The saturation field of a spin-½ Heisenberg strip with one site, one triangle and five squares per cell

Each site n ∈ ℤ has a spin Sₙ of length ½ (ħ = 1), and

H = H₀ − h Sᶻ_total, with H₀ = Σₙ [Sₙ·Sₙ₊₂ + Sₙ·Sₙ₊₃ + Sₙ·Sₙ₊₄].

Bracket h_sat, the least h at which the polarized state is a ground state.

Upper bounds are rounded up.

The polarized state has ⟨H₀⟩ = 0.75 per site. A magnon (one spin lowered by a step) of momentum k costs h + T(k), with T(k) = −3 + cos 2k + cos 3k + cos 4k.

With u = cos k, h + T = h + 8u⁴ + 4u³ − 6u² − 3u − 3. This is h at k = 0 and h − 2 at k = π. Over all k, the largest root in h occurs at k ≈ 0.307π. Below it a magnon lowers the energy, so h_sat ≥ h₁ ≈ 5.07415.

For each spin let ν = ½ − Sᶻ and β = S⁺. Then, summing the quadratic form over sites, H = const + β†(h + T)β + V, with

V = Σₙ [νₙνₙ₊₂ + νₙνₙ₊₃ + νₙνₙ₊₄].

Every part is nonnegative at h₁, so h_sat = h₁ exactly.

For comparison, H is the sum of the translates of

K = (1/3) (S₁·S₃ + S₂·S₄ + S₃·S₅) + (1/2) (S₁·S₄ + S₂·S₅) + S₁·S₅ − h[(1/5) (Sᶻ₁ + Sᶻ₂ + Sᶻ₃ + Sᶻ₄ + Sᶻ₅)],

whose polarized state lies below all its states with 1, 2, 3 and 4 magnons beyond h ≈ 7.430, 4.856, 3.237 and 1.857 respectively (no larger number needs more than the highest of these), so h_sat ≤ 7.430. Adding to K the best terms that cancel between translates gives 5.07416.

With coupling g on Sₙ·Sₙ₊₄, the cluster S₁…S₇ confirms each h₁ as h_sat to 0.00001:

g | h₁ | reached at
−1 | 3.2162 | k ≈ 0.455π
0.25 | 3.9043 | k ≈ 0.355π
0.5 | 4.25 | cos k = 1/2
1.5 | 5.9818 | k ≈ 0.293π
2 | 6.9261 | k ≈ 0.284π
3 | 8.8625 | k ≈ 0.274π